Free fermions in disguise: an open chain of six spins with multi-spin terms

Each site has a spin ½ with Pauli matrices X, Y, Z, and a string is a product of these. Enclose the lowest eigenvalue E₀ of
  (a) H = −X₁ − Z₁X₂ − 3Z₁Z₂X₃ − Z₃X₄ − Z₄X₅ − Z₅X₆
  (b) H = −2X₁ − 2Z₁X₂ − 2Z₁Z₂X₃ − Z₃X₄ − Z₄X₅ − 2Z₅X₆
  (c) H = −X₁ − Z₁X₂ − Z₁Z₂X₃ − Z₃X₄ − Z₄X₅ − Z₅X₆
  (d) H = −X₁ − Z₁X₂ − 2Z₁Z₂X₃ − Z₃X₄ − Z₄X₅ − 3Z₅X₆

Bounds, including intermediate ones, are rounded outwards (lower ones down, upper ones up). Percentages come from the rounded numbers as printed.

(a) A sum Σ aP of mutually anticommuting strings squares to Σ a², so it is at least −√(Σ a²). Splitting the terms into such groups,
  −X₁ − Z₁X₂ − 3Z₁Z₂X₃ ≥ −√(1 + 1 + 9) = −√11
  −Z₄X₅ − Z₅X₆ ≥ −√(1 + 1) = −√2
  −Z₃X₄ ≥ −1
and E₀ ≥ −1 − √2 − √11 ≥ −5.7309.

Among earlier terms, the j-th anticommutes with just those from number k on, where k = 1, 1, 3, 4, 5 for j = 2 to 6. As k never falls, the anticommutation graph is a unit interval graph, with no claw and no chordless cycle beyond triangles. By the theorem of Fendley and of Elman, Chapman and Flammia, the levels are then all the sums Σ ±ε, where the 1/ε² are the roots of Q(u), the sum over commuting subsets of terms of Π(−u·coefficient²). Let Qⱼ be Q for the first j terms. A subset either omits the j-th term or omits its neighbours. From Q₀ = 1,
  Q₁ = Q₀ − uQ₀ = 1 − u
  Q₂ = Q₁ − uQ₀ = 1 − 2u
  Q₃ = Q₂ − 9uQ₀ = 1 − 11u
  Q₄ = Q₃ − uQ₂ = 1 − 12u + 2u²
  Q₅ = Q₄ − uQ₃ = 1 − 13u + 13u²
  Q₆ = Q₅ − uQ₄ = 1 − 14u + 25u² − 2u³
So x = ε² is a root of x³ − 14x² + 25x − 2 = (x − 2)(x² − 12x + 1):
  ε² = 2, so ε = √2
  ε² = 6 − √35, so 0.289 < ε < 0.29
  ε² = 6 + √35, so 3.451 < ε < 3.452

Hence E₀ ≥ −0.29 − √2 − 3.452 = −1871/500 − √2 ≥ −5.157 and E₀ ≤ −5.154, with a gap of at least 0.578 to the next distinct level. Numerically (uncertified) E₀ ≈ −5.1559, so the first bound was 11% too low.

(b) Grouping the terms,
  −2X₁ − 2Z₁X₂ − 2Z₁Z₂X₃ ≥ −√(4 + 4 + 4) = −2√3
  −Z₄X₅ − 2Z₅X₆ ≥ −√(1 + 4) = −√5
  −Z₃X₄ ≥ −1
and E₀ ≥ −1 − 2√3 − √5 ≥ −6.7002.

From Q₀ = 1,
  Q₁ = Q₀ − 4uQ₀ = 1 − 4u
  Q₂ = Q₁ − 4uQ₀ = 1 − 8u
  Q₃ = Q₂ − 4uQ₀ = 1 − 12u
  Q₄ = Q₃ − uQ₂ = 1 − 13u + 8u²
  Q₅ = Q₄ − uQ₃ = 1 − 14u + 20u²
  Q₆ = Q₅ − 4uQ₄ = 1 − 18u + 72u² − 32u³
So x = ε² is a root of x³ − 18x² + 72x − 32:
  0.71 < ε < 0.72, where it goes from about −0.15 to 0.63
  2.25 < ε < 2.26, where it goes from about 0.93 to −0.58
  3.52 < ε < 3.53, where it goes from about −1.1 to 5.1

Hence E₀ ≥ −0.72 − 2.26 − 3.53 = −6.51 and E₀ ≤ −6.480, with a gap of at least 1.42 to the next distinct level. Numerically E₀ ≈ −6.4899, so the first bound was 3.2% too low.

(c) Grouping the terms,
  −X₁ − Z₁X₂ − Z₁Z₂X₃ ≥ −√(1 + 1 + 1) = −√3
  −Z₄X₅ − Z₅X₆ ≥ −√(1 + 1) = −√2
  −Z₃X₄ ≥ −1
and E₀ ≥ −1 − √2 − √3 ≥ −4.1463.

From Q₀ = 1,
  Q₁ = Q₀ − uQ₀ = 1 − u
  Q₂ = Q₁ − uQ₀ = 1 − 2u
  Q₃ = Q₂ − uQ₀ = 1 − 3u
  Q₄ = Q₃ − uQ₂ = 1 − 4u + 2u²
  Q₅ = Q₄ − uQ₃ = 1 − 5u + 5u²
  Q₆ = Q₅ − uQ₄ = 1 − 6u + 9u² − 2u³
So x = ε² is a root of x³ − 6x² + 9x − 2 = (x − 2)(x² − 4x + 1):
  ε² = 2, so ε = √2
  ε² = 2 − √3, so 0.517 < ε < 0.518
  ε² = 2 + √3, so 1.931 < ε < 1.932

Hence E₀ ≥ −0.518 − √2 − 1.932 = −49/20 − √2 ≥ −3.865 and E₀ ≤ −3.862, with a gap of at least 1.034 to the next distinct level. Numerically E₀ ≈ −3.8637, so the first bound was 7.3% too low.

(d) Grouping the terms,
  −X₁ − Z₁X₂ − 2Z₁Z₂X₃ ≥ −√(1 + 1 + 4) = −√6
  −Z₄X₅ − 3Z₅X₆ ≥ −√(1 + 9) = −√10
  −Z₃X₄ ≥ −1
and E₀ ≥ −1 − √6 − √10 ≥ −6.6118.

From Q₀ = 1,
  Q₁ = Q₀ − uQ₀ = 1 − u
  Q₂ = Q₁ − uQ₀ = 1 − 2u
  Q₃ = Q₂ − 4uQ₀ = 1 − 6u
  Q₄ = Q₃ − uQ₂ = 1 − 7u + 2u²
  Q₅ = Q₄ − uQ₃ = 1 − 8u + 8u²
  Q₆ = Q₅ − 9uQ₄ = 1 − 17u + 71u² − 18u³
So x = ε² is a root of x³ − 17x² + 71x − 18:
  0.52 < ε < 0.53, where it goes from about −0.025 to 0.62
  2.54 < ε < 2.55, where it goes from about 1.0 to −0.18
  3.19 < ε < 3.2, where it goes from about −2.1 to 0.20

Hence E₀ ≥ −0.53 − 2.55 − 3.2 = −6.28 and E₀ ≤ −6.250, with a gap of at least 1.04 to the next distinct level. Numerically E₀ ≈ −6.2680, so the first bound was 5.5% too low.